Error bounds on the dipole moment μ_z of the methaniminium ion

The methaniminium ion, H₂CNH₂⁺, has the twofold axis z pointing from C to N, and its two ends twisted by τ from the planar (yz) form. It has C–H = 1.10 Å, C–N = 1.28 Å, N–H′ = 1.03 Å, ∠HCN = 120°, ∠H′NC = 122° and τ = 0°. Ĥ is the Coulomb Hamiltonian of 8 electrons (8 more are frozen) in 9 orbitals: 1b₂² 5a₁² 2b₂² 1b₁² of Hartree–Fock (RHF) in cc-pVDZ, and the lowest 5 of the 6 virtual combinations closest to the STO-3G space. Its rounded integrals define a finite-basis problem, not the continuum one. Energies are in mEh, with totals counted from E(RHF) = −94.394 Eh. The Fock levels are 1b₂ −1022 (48% on N), 5a₁ −963 (41% on C), 2b₂ −832, 1b₁ −777 (72% on N), 2b₁ −57 (72% on C), 3b₂ 239 (40% on H′), 6a₁ 246 (61% on H′), 7a₁ 310 (57% on H) and 4b₂ 506. Percentages are uncertified weights of orbitals on sets of like atoms and, below, of vectors in excitations i → a of the RHF determinant (only the largest are listed).

ψ is the lowest of 1408 ¹A₁ states (in C₂v), and A is the dipole moment μ_z, Σqz over all charges q, about the centre of nuclear charge (in D). Operators are projected on these states. Enclose ⟨A⟩ in ψ from the means E, a and standard deviations σ, Δ of Ĥ, A in trial states φ: configuration interaction with at most a given number of unpaired electrons, the seniority. A sharp floor under the second level may be used. Bounds are rounded outwards. Widths are taken from the printed bounds; other table entries, intermediate steps and diagnostics use unrounded values.

As an exception, ratios quoted in the text come from the printed numbers. Bounds on sin θ are rounded up, and the worst-case cos θ down.

The one-electron matrix of A has the rounded eigenvalues −5.83, −5.14, −2.88, −2.77, 1.67, 3.05, 3.23, 5.7, 6.22, and the frozen electrons add −1.89. Filling the unrounded ones from either end with 4 pairs gives A₋ = −35.2 ≤ A ≤ A₊ = 34.6. Shell by shell, RHF gives −1.890 (frozen electrons) − 2×1.676 (1b₂) + 2×1.667 (5a₁) + 2×2.276 (2b₂) − 2×1.281 (1b₁) ≈ 0.08. The determinant's Δ² = 2×2.68² (1b₁ → 2b₁) + 2×2.22² (2b₂ → 3b₂) + 2×1.15² (5a₁ → 6a₁) + 2×0.936² (5a₁ → 7a₁) + 2×0.654² (1b₂ → 4b₂) + 2×0.614² (1b₂ → 3b₂) + … ≈ 5.54², and its σ² = 312² is 18% 1b₁² → 2b₁², 13% 1b₂ 2b₂ → 3b₂ 4b₂ and 10% 1b₂ 1b₁ → 2b₁ 4b₂. The second ¹A₁ level (85% 1b₁ → 2b₁), rounded down, is β = 380. A verified Cholesky factorization of Ĥ − β plus a rank-one term proves that only ψ lies below it (this step needs the whole matrix, and is not timed below).

Write ψ = φ cos θ + χ sin θ, with χ ⊥ φ. Any admixture of levels above β adds to the spread of φ's energy, so (Temple, Eckart) tan θ ≤ σ/(β − E), which for seniority 0 is 235.6/(380 + 34.0): at worst, sin θ = 0.4947 and cos θ = 0.8690. If B ⪰ 0 has mean b in φ, Cauchy–Schwarz gives ⟨B⟩ ≥ ⟨ψ|B|φ⟩²/b ≥ (b cos θ − Δ sin θ)²/b for a positive bracket (Weinhold). Here a = 0.21 and Δ = 5.212. For B = A + 35.2 the bracket is 35.41×0.8690 − 5.212×0.4947 = 28.19, so ⟨A⟩ ≥ −35.2 + 28.19²/35.41 ≈ −12.8. For B = 34.6 − A the bracket is 34.39×0.8690 − 5.212×0.4947 = 27.31, so ⟨A⟩ ≤ 34.6 − 27.31²/34.39 ≈ 13.0.

The same steps for each trial state, with the milliseconds taken to find it, give:
φ | dimension | ms | E | σ | a | Δ | sin θ ≤ | lower | upper
RHF | 1 | <0.1 | 0.0 | 312 | 0.08 | 5.54 | 0.635 | −19.2 | 19.1
seniority 0 | 126 | 1 | −34.0 | 236 | 0.21 | 5.21 | 0.495 | −12.8 | 13.0
seniority 2 | 476 | 16 | −40.4 | 210 | 0.56 | 5.20 | 0.448 | −10.6 | 11.4
seniority 4 | 1036 | 140 | −63.5 | 20.4 | 0.58 | 5.26 | 0.0459 | 0.0 | 1.2
seniority 6 | 1366 | 360 | −63.7 | 8.59 | 0.60 | 5.25 | 0.0194 | 0.38 | 0.82

The RHF value, 0.082, is first excluded by seniority 6, and that proves that correlation in this space raises ⟨A⟩ by 0.29 to 0.74 D. ⟨A⟩ is positive, as seniority 6 is the first to prove. The width at seniority 6 is 85% of 0.517, the distance from RHF's 0.082 to the uncertified true 0.599.

Diagonalization (uncertified) gives E₀ = −63.68 and ⟨A⟩ = 0.599, and locates the slack. For some of the trial states, the table compares the bound on sin θ that an exact E₀ would allow with the true value, and then shows what the error χ is made of and how much it changes ⟨A⟩:
φ | E − E₀ | Eckart's √((E − E₀)/(β − E₀)) | true sin θ | χ | cosine of χ and (A − a)φ | linear term, sin 2θ ⟨χ, Aφ⟩ | ⟨A⟩ − a
seniority 0 | 30 | 0.26 | 0.14 | 80% doubles | 0.26 | 0.37 | 0.39
seniority 2 | 23 | 0.23 | 0.11 | 96% doubles | 0.024 | 0.028 | 0.038
seniority 4 | 0.15 | 0.019 | 0.0079 | 67% triples | 0.18 | 0.015 | 0.015
seniority 6 | 0.022 | 0.0071 | 0.0026 | 98% quadruples | 0.0089 | 0.00024 | 0.00027

At seniority 2, the bound on sin θ is 4.1 times the truth: it allows for an error only 444 above E₀, while the root-mean-square excitation is 1860. For seniority 2, (A − a)φ is 94% singles and χ mainly doubles, and taking the two as parallel overstates the linear term 42-fold.

With seniority 6's sin θ ≤ 0.0194, other observables are bounded too:
observable | range | RHF | a | Δ | lower | upper
quadrupole moment Θ_xx, ½Σq(3x² − r²) over all charges q, about the centre of nuclear charge (in ea₀²) | [−14.5, 17.8] | −4.74 | −4.61 | 3.58 | −4.76 | −4.46
occupation of 2b₁, the number of electrons in that orbital | [0, 2] | 0 | 0.053 | 0.311 | 0.041 | 0.066